The low levels of LiH₆⁸⁺ as a centred square bipyramid

Nucleus 1 (charge 3) is at (0,0,0); nuclei 2–5 (charge 1) are at height z = 0, 2 from the z axis, at azimuths 0°, 90°, 180° and 270°; nucleus 6 (charge 1) is at (0,0,2); nucleus 7 (charge 1) is at (0,0,−2). They are held fixed. An electron in ℝ³, at distances r₁, …, r₇ from them, has H = −½Δ − 3/r₁ − 1/r₂ − … − 1/r₇ in atomic units. Which levels lie below −2.53125, and in what order?

Bounds are rounded outwards (lower ones down, upper ones up). Gaps come from the printed bounds, as does the estimate's percentage error, which is rounded down.

The point group Oh makes the sites within {2–7} equivalent. Its 10 symmetry sectors are named here by a function that belongs to each, about the centroid, (s) being the invariant one; (x²−y²) is 2-fold, and (x,y,z) and (xy) are 3-fold. The second level of (s) is called 2(s). One s orbital on each of the 7 sites spans 2×(s), (x,y,z) and (x²−y²).

Charge 3 alone has shells at −9/2, −9/8 and −1/2, and the others add −3.00 at its site. First-order perturbation theory within each shell is uncertified, and its states needn't resemble the true ones. Matched to each sector's levels by rank, it puts 1(s) near −7.500, 1(x,y,z) near −3.950, 2(s) near −3.816, 1(x²−y²) near −2.495, 1(xy) near −2.340 and 2(x,y,z) near −2.090.

By Birman–Schwinger, the levels below −(2.25)²/2 are as many as the eigenvalues above 2.25 of Σ ZᵢPᵢₙ/n, where Zᵢ is site i's charge and Pᵢₙ projects on its shell n of Sturmians (hydrogen orbitals with exponent 2.25) in the inner product of −½Δ + 2.53125. Past shell N, replacing 1/n by 0 can only lower that count, and by 1/(N+1) only raise it. The larger count is finite once 9/(N+1) < 2.25, from N = 4 on. Interval arithmetic gives these numbers of levels in each sector, and of states in all:
N | (s) | (x,y,z) | (xy) | (x²−y²) | others | states | time
2 | ≥1 | ≥0 | ≥0 | ≥0 | ≥0 | ≥1 | 7 ms
3 | ≥1 | ≥1 | ≥0 | ≥0 | ≥0 | ≥4 | 9 ms
4 | 2–4 | 1–3 | 0–1 | 0–1 | 0 | 5–18 | 20 ms
6 | 2–3 | 1–2 | 1 | 1 | 0 | 10–14 | 40 ms
8 | 2–3 | 2 | 1 | 1 | 0 | 13–14 | 60 ms
12 | 2 | 2 | 1 | 1 | 0 | 13 | 0.2 s
So exactly 13 states, not counting spin, lie below −2.53125.

Moving the exponent from 2.25 until a count changes encloses each level E.
level | N=4 (50 ms) | N=8 (80 ms) | N=16 (1.4 s) | functions | last gap/(−E)
1(s) | [−8.89, −5.76] | [−7.72, −7.21] | [−7.535, −7.449] | 322 | 1%
2(s) | [−4.59, −2.89] | [−4.10, −3.89] | [−4.020, −3.985] | 322 | 0.9%
1(x,y,z) | [−4.29, −3.18] | [−4.082, −4.050] | [−4.0728, −4.0700] | 752 | 0.07%
2(x,y,z) | [−3.43, −1.56] | [−2.75, −2.62] | [−2.7169, −2.7081] | 752 | 0.3%
1(xy) | [−3.06, −1.90] | [−2.845, −2.830] | [−2.84313, −2.84278] | 656 | 0.01%
1(x²−y²) | [−3.75, −2.28] | [−3.336, −3.275] | [−3.3167, −3.3102] | 522 | 0.2%
Of 13 pairs of levels in different sectors, these columns order 5, 12 and 13. N = 16 proves 1(s) < 1(x,y,z) < 2(s) < 1(x²−y²) < 1(xy) < 2(x,y,z).

The first excitation, to 1(x,y,z), costs between 3.37 and 3.47. Among the pairs of levels in different sectors that the first-order estimate orders, these bounds confirm 13 and reverse none. The estimate −2.495 for 1(x²−y²) is at least 24% too high.

With all lengths times 2, N = 16 gives 1(s) in [−6.13, −5.82], 1(x,y,z) in [−2.633, −2.619], 2(s) in [−2.676, −2.585], 1(x²−y²) in [−2.156, −2.142], 1(xy) in [−1.90834, −1.90740] and 2(x,y,z) in [−2.081, −2.057]. So on the way 1(xy) crosses 2(x,y,z).